CH₃⁸⁺ as an irregular cluster: a lower bound from the local energy of a combination of Slater functions

An electron moves around these fixed nuclei, with positions (x, y, z) in bohr:
  1: charge 6 at (0.01, 0, 0)
  2: charge 1 at (−0.28, −0.06, −0.05)
  3: charge 1 at (−0.43, −0.31, −0.01)
  4: charge 1 at (−0.57, 0.13, −0.01)
E is the ground-state energy. In atomic units, without the constant repulsion between the nuclei, H = −∇²/2 + V, where V is the sum over the nuclei of −(charge)/(distance from the nucleus). Write Δ for ∇².
A variational calculation with many Gaussians gives E ≈ −24.873 (computed). The task is to prove a lower bound without a basis set.

Terms that are alike share a coefficient, and are written as sums:
  Σ is over all the nuclei
  Σ_A is over nucleus 1
  Σ_B is over nucleus 2
  Σ_C is over nucleus 3
  Σ_K is over the pair (1, 2), 0.30 apart
  Σ_L is over the pair (2, 3), 0.29 apart
  Σ_M is over the pair (2, 4), 0.35 apart
  Σ_N is over the pair (3, 4), 0.46 apart
  Σ_T is over the triple (2, 3, 4)
Inside a sum, a, b and d are the electron's distances from the first, second and third nucleus. So |∇a| = 1 and Δa = 2/a, and c = ∇a·∇b is the cosine of the angle between the directions to the two nuclei. Also r² = x² + y² + z².

For a positive function P, which may have cusps but no kink across a surface, the local energy of φ = P is
  W = Hφ/φ = V − ΔP/(2P).
For any state ψ, integration by parts gives ⟨ψ|H − W|ψ⟩ = ∫|∇ψ − ψ∇φ/φ|²/2 ≥ 0, so E ≥ inf W (Barta's inequality). If P is a linear combination of fixed functions, W ≥ a given bound is one linear constraint on the coefficients for each point, so the best bound comes from linear programs, and needs no integrals. Only a few constraints are active. Adding a multiple of f to P changes W at the rate ((V − W)f − Δf/2)/P. The sum of these rates, weighted by the active constraints' Lagrange multipliers, is the rate at which the best bound starts to change, so it gives the coefficient's sign. The exception is an f that outgrows P far away, as a negative coefficient would then make P negative. Limits are for ε → 0⁺. Where W diverges, the constraint is that its leading coefficient is not negative, and the rates are those of that coefficient. The rates use the printed coefficients. Multipliers and optimized values are only computed. The multipliers add up to 1, apart from those where W diverges, and negligible ones are left out. “Proved” means that P > 0 and W ≥ the bound were verified for all configurations by interval arithmetic on boxes, with 1/r as a coordinate far away, and with each pole bounded through its coefficient. Proved bounds are rounded down, and the gaps and their percentages come from the bounds and E as printed.

Far away, W tends to −k²/2 if P falls off as exp(−kr), so the bound can only approach E if k ≤ √(−2E) ≈ 7.05. Start with equal orbitals on all the nuclei, P = Σ(exp(−6.7a)). At a nucleus, W has a pole with coefficient 6.7/P minus the charge. For one nucleus of each kind:
  nucleus 1: P ≈ 1.179, coefficient −0.317
  nucleus 2: P ≈ 1.369, coefficient 3.894
  nucleus 3: P ≈ 1.212, coefficient 4.528
  nucleus 4: P ≈ 1.160, coefficient 4.776
A negative pole leaves W unbounded below, so this gives no bound.

Each new term comes from a scan of simple ones, with exponents and constants sized from the variational calculation. Every candidate in turn is added, with all the coefficients roughly optimized, and is set aside if that fails or makes them very large. One of the rest is picked by how close its bound comes to the computed E, with a penalty for a long formula. The other candidates shown are sampled afterwards, favouring those that gain, but leaving out any that beat it or nearly tie. Pairs of the candidates shown are tried too, though some may be skipped. A pair is kept only if it looks clearly better than those tried that include the term picked and have no tiny coefficient. The search also tries dropping a term that it added earlier. These tries are reported only when they are adopted.

Round 1. About 160 candidates are tried for a term βf, including these:
  f = Σ_K(exp(−3.35a − 6.7b)), Δf = Σ_K((−6.7/a − 13.4/b + 11.2225(5 + 4c)) exp(−3.35a − 6.7b)).
  f = Σ_K(exp(−6.7a)/(0.5 + b)), Δf = Σ_K((−13.4/(a(0.5 + b)) + 44.89/(0.5 + b) − 2/(b(0.5 + b)²) + 13.4c/(0.5 + b)² + 2/(0.5 + b)³) exp(−6.7a)).
  f = Σ_C(exp(−6.7a)), Δf = Σ_C((44.89 − 13.4/a) exp(−6.7a)).
  f = Σ_T(exp(−2.3a − 2.3b − 2.3d)).
  f = Σ_C(a² exp(−10a)), Δf = Σ_C((6 − 60a + 100a²) exp(−10a)).
With all the coefficients optimized again:
  f | best β | bound
  Σ_K(exp(−3.35a − 6.7b)) | −1.1 | −50
  Σ_K(exp(−6.7a)/(0.5 + b)) | 2.0 | −30
  Σ_C(exp(−6.7a)) | no bound
  Σ_T(exp(−2.3a − 2.3b − 2.3d)) | −1.7 | −42
  Σ_C(a² exp(−10a)) | no bound
Keep Σ_K(exp(−6.7a)/(0.5 + b)), so that P = Σ(exp(−6.7a)) + β Σ_K(exp(−6.7a)/(0.5 + b)).
With β = 2, E ≥ −29.7 is proved, which leaves a gap of 4.8 to the computed E.
At the optimum, the active constraint is:
  (1) (−0.1, −0.16, 0.23), 0.30 from nucleus 1: multiplier 1

Round 2. About 160 candidates are tried for a term γf, including these:
  f = z² exp(−6.7√(0.1 + r²))/(0.1 + r²), Δf = (2/(0.1 + r²) − 46.9z²/((0.1 + r²)√(0.1 + r²)) − 14z²/(0.1 + r²)² + 44.89r²z²/(0.1 + r²)² + 33.5r²z²/((0.1 + r²)²√(0.1 + r²)) + 8r²z²/(0.1 + r²)³) exp(−6.7√(0.1 + r²)).
  f = Σ_K(ab exp(−5a − 5b)), Δf = Σ_K((2a/b + 2b/a − 10a(2 + c) − 10b(2 + c) + 2c + 50ab(1 + c)) exp(−5a − 5b)).
  f = Σ_B(exp(−6.7a)/(0.5 + a)), Δf = Σ_B((−13.4/(a(0.5 + a)) + 44.89/(0.5 + a) − 2/(a(0.5 + a)²) + 13.4/(0.5 + a)² + 2/(0.5 + a)³) exp(−6.7a)).
  f = Σ_L(exp(−3.35a − 3.35b)), Δf = Σ_L((−6.7/a − 6.7/b + 22.445(1 + c)) exp(−3.35a − 3.35b)).
  f = Σ_K(exp(−6.7a)/(0.2 + b)), Δf = Σ_K((−13.4/(a(0.2 + b)) + 44.89/(0.2 + b) − 2/(b(0.2 + b)²) + 13.4c/(0.2 + b)² + 2/(0.2 + b)³) exp(−6.7a)).
  f = Σ_M((a + b) exp(−3.35a − 3.35b)), Δf = Σ_M((2/a − 6.7(a + b)/a + 2/b − 6.7(a + b)/b − 13.4(1 + c) + 22.445(1 + c)(a + b)) exp(−3.35a − 3.35b)). It outgrows P far away, so γ ≥ 0.
With all the coefficients optimized again:
  f | rate at (1) | best γ | bound
  z² exp(−6.7√(0.1 + r²))/(0.1 + r²) | 0.91 | no gain (meaning under about 1% of what is left to gain)
  Σ_K(ab exp(−5a − 5b)) | 0.12 | 15 | −28.3
  Σ_B(exp(−6.7a)/(0.5 + a)) | −1.2 | −0.37 | −29.1
  Σ_L(exp(−3.35a − 3.35b)) | 0.086 | no gain
  Σ_K(exp(−6.7a)/(0.2 + b)) | −0.97 | −1.6 | −28.5
  Σ_M((a + b) exp(−3.35a − 3.35b)) | 0.35 | 4.3 | −29.3
Keep Σ_K(ab exp(−5a − 5b)), so that P = Σ(exp(−6.7a)) + β Σ_K(exp(−6.7a)/(0.5 + b)) + γ Σ_K(ab exp(−5a − 5b)).
With γ = 20 and β = 3, E ≥ −28.4 is proved, which leaves a gap of 3.5.
At the optimum, the active constraints are:
  (1) (0.13, 0.02, 0.05), 0.13 from nucleus 1: multiplier 0.92
  (2) (−0.01, −0.23, 0.16), 0.28 from nucleus 1: multiplier 0.08

Round 3. About 160 candidates are tried for a term δf, including these:
  f = Σ_K(ab exp(−10a − 10b)), Δf = Σ_K((2a/b + 2b/a − 20a(2 + c) − 20b(2 + c) + 2c + 200ab(1 + c)) exp(−10a − 10b)).
  f = Σ_M(exp(−5.36a − 1.34b)), Δf = Σ_M((−10.72/a − 2.68/b + 1.7956(17 + 8c)) exp(−5.36a − 1.34b)).
  f = Σ_K(exp(−3.35a − 3.35b)/(a + b)), Δf = Σ_K((−6.7/(a(a + b)) − 6.7/(b(a + b)) + 22.445(1 + c)/(a + b) − 2/(a(a + b)²) − 2/(b(a + b)²) + 13.4(1 + c)/(a + b)² + 4(1 + c)/(a + b)³) exp(−3.35a − 3.35b)).
  f = Σ_L(exp(−6.7a)/(0.5 + b)), Δf = Σ_L((−13.4/(a(0.5 + b)) + 44.89/(0.5 + b) − 2/(b(0.5 + b)²) + 13.4c/(0.5 + b)² + 2/(0.5 + b)³) exp(−6.7a)).
  f = Σ_K(b exp(−6.7a)), Δf = Σ_K((2/b − 13.4b/a + 44.89b − 13.4c) exp(−6.7a)). It outgrows P far away, so δ ≥ 0.
With all the coefficients optimized again:
  f | rates at (1), (2) | weighted sum | best δ | bound
  Σ_K(ab exp(−10a − 10b)) | −0.00058, −0.0041 | −0.00086 | −280 | −28.2
  Σ_M(exp(−5.36a − 1.34b)) | −0.61, −0.33 | −0.59 | −0.74 | −27.8
  Σ_K(exp(−3.35a − 3.35b)/(a + b)) | −4.3, −2.2 | −4.1 | −0.24 | −27.2
  Σ_L(exp(−6.7a)/(0.5 + b)) | −0.88, −0.80 | −0.87 | −0.46 | −27.7
  Σ_K(b exp(−6.7a)) | 1.5, 0.39 | 1.4 | 6.8 | −26.2
Keep Σ_K(b exp(−6.7a)), so that P = Σ(exp(−6.7a)) + β Σ_K(exp(−6.7a)/(0.5 + b)) + γ Σ_K(ab exp(−5a − 5b)) + δ Σ_K(b exp(−6.7a)).
With δ = 7, γ = 106 and β = 10.5, E ≥ −26.21 is proved, which leaves a gap of 1.3.
At the optimum, the active constraints are:
  (1) (0, −0.13, 0.11), 0.17 from nucleus 1: multiplier 0.991
  (2) (−0.299, −0.065, −0.051), 0.020 from nucleus 2: multiplier 0.009

Round 4. So far k = 6.7. Try other values in P = Σ(exp(−ka)) + β Σ_K(exp(−ka)/(0.5 + b)) + γ Σ_K(ab exp(−5a − 5b)) + δ Σ_K(b exp(−ka)), optimizing the coefficients for each:
  k = 5: −31.23
  k = 5.6: −29.77
  k = 6.1: −27.73
  k = 6.6: −26.12
  k = 6.7: −26.20
  k = 7: −26.96
Keep k = 6.6, so that P = Σ(exp(−6.6a)) + β Σ_K(exp(−6.6a)/(0.5 + b)) + γ Σ_K(ab exp(−5a − 5b)) + δ Σ_K(b exp(−6.6a)).
With δ = 7.5, γ = 106 and β = 11.2, E ≥ −26.13 is proved, which leaves a gap of 1.3.
At the optimum, the active constraints are:
  (1) (0.02, −0.09, 0.11), 0.14 from nucleus 1: multiplier 0.77
  (2) (−0.18, −0.24, 0.07), 0.24 from nucleus 2: multiplier 0.22
  (3) (−0.31, −0.07, −0.05), 0.032 from nucleus 2: multiplier 0.01

Round 5. About 160 candidates are tried for a term ηf, including these:
  f = Σ_L(exp(−3.3a − 3.3b)), Δf = Σ_L((−6.6/a − 6.6/b + 21.78(1 + c)) exp(−3.3a − 3.3b)).
  f = Σ_N(exp(−6.6b)/(0.5 + a)), Δf = Σ_N((−13.2/(b(0.5 + a)) + 43.56/(0.5 + a) − 2/(a(0.5 + a)²) + 13.2c/(0.5 + a)² + 2/(0.5 + a)³) exp(−6.6b)).
  f = Σ_A(exp(−6.6a)), Δf = Σ_A((43.56 − 13.2/a) exp(−6.6a)).
  f = Σ_M(exp(−3.3a − 6.6b)), Δf = Σ_M((−6.6/a − 13.2/b + 10.89(5 + 4c)) exp(−3.3a − 6.6b)).
  f = Σ_K(exp(−6.6a − 3.3b)), Δf = Σ_K((−13.2/a − 6.6/b + 10.89(5 + 4c)) exp(−6.6a − 3.3b)).
With all the coefficients optimized again:
  f | rates at (1), (2), (3) | weighted sum | best η | bound
  Σ_L(exp(−3.3a − 3.3b)) | −0.22, 0.51, 8.1 | 0.024 | no gain
  Σ_N(exp(−6.6b)/(0.5 + a)) | −0.075, −0.16, −1.1 | −0.10 | −0.41 | −26.08
  Σ_A(exp(−6.6a)) | 0.12, −0.14, −0.96 | 0.052 | 5.9 | −25.86
  Σ_M(exp(−3.3a − 6.6b)) | −0.033, −0.093, 2.1 | −0.025 | no gain
  Σ_K(exp(−6.6a − 3.3b)) | −0.072, −0.083, 1.2 | −0.062 | −5.7 | −25.85
Keep Σ_K(exp(−6.6a − 3.3b)), so that P = Σ(exp(−6.6a)) + β Σ_K(exp(−6.6a)/(0.5 + b)) + γ Σ_K(ab exp(−5a − 5b)) + δ Σ_K(b exp(−6.6a)) + η Σ_K(exp(−6.6a − 3.3b)).
With η = −6, δ = 3.8, γ = 88 and β = 11.3, E ≥ −25.87 is proved, which leaves a gap of 1.0.

Round 6. About 150 candidates are tried for a term ζf, including these:
  f = Σ_N(exp(−1.32a − 5.28b)), Δf = Σ_N((−2.64/a − 10.56/b + 1.7424(17 + 8c)) exp(−1.32a − 5.28b)).
  f = Σ_K(exp(−3.3a − 3.3b)), Δf = Σ_K((−6.6/a − 6.6/b + 21.78(1 + c)) exp(−3.3a − 3.3b)).
  f = Σ_N(exp(−6.6b)/(0.5 + a)).
  f = Σ_N(exp(−6.6b)/(0.2 + a)), Δf = Σ_N((−13.2/(b(0.2 + a)) + 43.56/(0.2 + a) − 2/(a(0.2 + a)²) + 13.2c/(0.2 + a)² + 2/(0.2 + a)³) exp(−6.6b)).
With all the coefficients optimized again:
  f | best ζ | bound
  Σ_N(exp(−1.32a − 5.28b)) | no gain
  Σ_K(exp(−3.3a − 3.3b)) | 7.4 | −25.56
  Σ_N(exp(−6.6b)/(0.5 + a)) | −0.48 | −25.79
  Σ_N(exp(−6.6b)/(0.2 + a)) | −0.25 | −25.79
Keep Σ_K(exp(−3.3a − 3.3b)), so that P = Σ(exp(−6.6a)) + β Σ_K(exp(−6.6a)/(0.5 + b)) + γ Σ_K(ab exp(−5a − 5b)) + δ Σ_K(b exp(−6.6a)) + η Σ_K(exp(−6.6a − 3.3b)) + ζ Σ_K(exp(−3.3a − 3.3b)).
With ζ = 7, η = −27, δ = 4, γ = 74 and β = 25.8, E ≥ −25.57 is proved, which leaves a gap of 0.70.

In all, P = Σ(exp(−6.6a)) + 25.8 Σ_K(exp(−6.6a)/(0.5 + b)) + 74 Σ_K(ab exp(−5a − 5b)) + 4 Σ_K(b exp(−6.6a)) − 27 Σ_K(exp(−6.6a − 3.3b)) + 7 Σ_K(exp(−3.3a − 3.3b))
gives E ≥ −25.57. The gap is 2.8% of the binding energy, −E.